Certifying the spin gap of an open chain of 7 sites in the Hubbard model

The seven sites have one orbital each, and the six bonds are 1–2–…–7. The Hamiltonian is H = −t Σ hᵢⱼ + U Σ nᵢ↑nᵢ↓, where hᵢⱼ = Σσ (c†ᵢσ cⱼσ + h.c.) hops along a bond. Here t = 1 and U = 4, so energies are in units of t.

For seven electrons in this finite lattice model, E(S) is the lowest energy with total spin S. Which spin lies lowest, and by how much?

Bounds are rounded outwards (lower ones down, upper ones up, after a tiny safety margin that can shift even round values). Gaps and percentages come from the rounded numbers.

The one-electron levels are ±1.848, ±1.414, ±0.765 and 0, so seven free electrons leave an open shell, with one in the orbital at 0. That level is spanned by |1⟩ − |3⟩ + |5⟩ − |7⟩. Sites 1, 3, 5 and 7 form one sublattice, against three in the other, so Lieb's theorem gives S = 1/2, but not the size of the gap.

S | multiplets | free electrons | E(S) ≤ (numerical eigenvector)
1/2 | 784 | −8.05 | −3.583
3/2 | 392 | −6.52 | −2.861
5/2 | 48 | −3.70 | −1.578
7/2 | 1 | 0.00 | 0.001

The trial states suggest Δ = E(3/2) − E(1/2) ≈ 0.722, but a positive lower bound on Δ needs a lower bound on E(3/2) above −3.583. We minimize ⟨H⟩ over moments for which ⟨A†B⟩ is a positive semidefinite matrix, and verify the dual solution in interval arithmetic. The sector enters as ⟨A†Z⟩ = 0 for Z = Σnᵢ − 7 and the total Sᶻ − S and S⁺, which annihilate a multiplet's top state. Moments are averaged over particle–hole conjugation and the symmetry (1↔7, 2↔6, 3↔5). Rung 0 draws A and B from 1, cᵢσ, nᵢ, nᵢ↑nᵢ↓, cᵢ↑cᵢ↓ and the spins Sᵢ, and each later rung adds a family, all together with adjoints, spin-rotated images and i ↔ j.

rung | added | moments | seconds | E(1/2) ≥ | E(3/2) ≥ | Δ ≥ | Δ ≤
0 | – | 101 and 101 | 0.05 | −8.055 | −6.524 | −2.941 | 5.194
1 | nᵢ↓cᵢ↑ on the 7 sites | 134 and 134 | 0.08 | −4.035 | −3.245 | 0.338 | 1.174
2 | Sᶻᵢcⱼ↑ + S⁻ᵢcⱼ↓ on the 6 bonds | 230 and 230 | 0.1 | −3.756 | −2.986 | 0.597 | 0.895
3 | Sᶻᵢcₖ↑ + S⁻ᵢcₖ↓ on the 5 pairs i, k two bonds apart | 350 and 350 | 0.2 | −3.685 | −2.972 | 0.611 | 0.824
4 | nᵢcⱼ↑ on the 6 bonds | 515 and 515 | 0.5 | −3.674 | −2.940 | 0.643 | 0.813
5 | c†ⱼ↓cᵢ↑cᵢ↓ on the 6 bonds | 720 and 720 | 0.7 | −3.642 | −2.913 | 0.670 | 0.781
6 | c†ᵢσ cⱼσ′ and cᵢσ cⱼσ′ on the 6 bonds | 819 and 819 | 1.5 | −3.640 | −2.910 | 0.673 | 0.779
7 | the spin-½ parts of c†cc, one factor per site, on the 5 connected triples | 1405 and 1405 | 4.9 | −3.613 | −2.883 | 0.700 | 0.752

Rung 1 is the first to prove Δ > 0, and the last bracket is 7.2% as wide as the expected gap. For the other spins, rung 1 without the condition on S⁺ gives E(S) ≥ −1.882 for all S ≥ 5/2. So the ground state is a doublet, and these bounds put every other spin at least 0.700 higher. Here the sectors are small enough for verified Cholesky factorizations of H − E. With the numerical eigenvectors they give −3.5834 ≤ E(1/2) ≤ −3.5833 and −2.8617 ≤ E(3/2) ≤ −2.8616, so 0.7216 ≤ Δ ≤ 0.7218. The differences of each rung's two lower bounds, 0.790, 0.770, 0.713, 0.734, 0.729, 0.730 and 0.730 from rung 1 on, are only estimates. At rung 7, a rotation-invariant mixture with only ⟨S²⟩ ≥ 15/4 has 652 moments and gives E(3/2) ≥ −3.312, a loss of 0.429. Keeping Sᶻ = 3/2 but dropping the condition on S⁺ gives −2.883, with no loss at these digits.

Some uncertified moments at rung 7, beside the symmetry-averaged trial states', are:

moment | S = 1/2, optimum | S = 1/2, trial | S = 3/2, optimum | S = 3/2, trial
⟨Sᶻ₁⟩ | 0.188 | 0.191 | 0.395 | 0.402
⟨Sᶻ₂⟩ | −0.079 | −0.093 | 0.084 | 0.076
⟨Sᶻ₃⟩ | 0.189 | 0.206 | 0.134 | 0.123
⟨Sᶻ₄⟩ | −0.099 | −0.110 | 0.275 | 0.297
⟨h₁₂⟩ | 1.182 | 1.210 | 0.646 | 0.642
⟨h₂₃⟩ | 0.853 | 0.830 | 1.091 | 1.128
⟨h₃₄⟩ | 1.008 | 0.999 | 0.701 | 0.666
electrons per orbital at −1.414 | 1.757 | 1.753 | 1.658 | 1.673
electrons per orbital at −0.765 | 1.615 | 1.621 | 1.119 | 1.108
electrons per orbital at 0.000 | 1.000 | 1.000 | 1.000 | 1.000
electrons per orbital at 0.765 | 0.385 | 0.379 | 0.881 | 0.892
electrons per orbital at 1.414 | 0.243 | 0.247 | 0.342 | 0.327

For other values of U the first rungs give these lower bounds on Δ.

U | E(1/2) ≤ | E(3/2) ≤ | difference | rung 1 | rung 2 | rung 3 | rung 4 | rung 5 | rung 6 | rung 7
−8 | −27.518 | −20.679 | 6.839 | 5.878 | 6.401 | 6.464 | 6.570 | 6.692 | 6.693 | 6.775
−2 | −11.956 | −9.606 | 2.350 | 2.060 | 2.206 | 2.236 | 2.289 | 2.321 | 2.322 | 2.342
1 | −6.512 | −5.257 | 1.255 | 1.167 | 1.221 | 1.225 | 1.239 | 1.247 | 1.248 | 1.253
2 | −5.267 | −4.231 | 1.036 | 0.801 | 0.947 | 0.955 | 0.990 | 1.009 | 1.011 | 1.027
8 | −2.048 | −1.631 | 0.417 | 0.096 | 0.315 | 0.346 | 0.357 | 0.369 | 0.376 | 0.391
16 | −1.067 | −0.850 | 0.217 | 0.045 | 0.152 | 0.180 | 0.183 | 0.184 | 0.190 | 0.197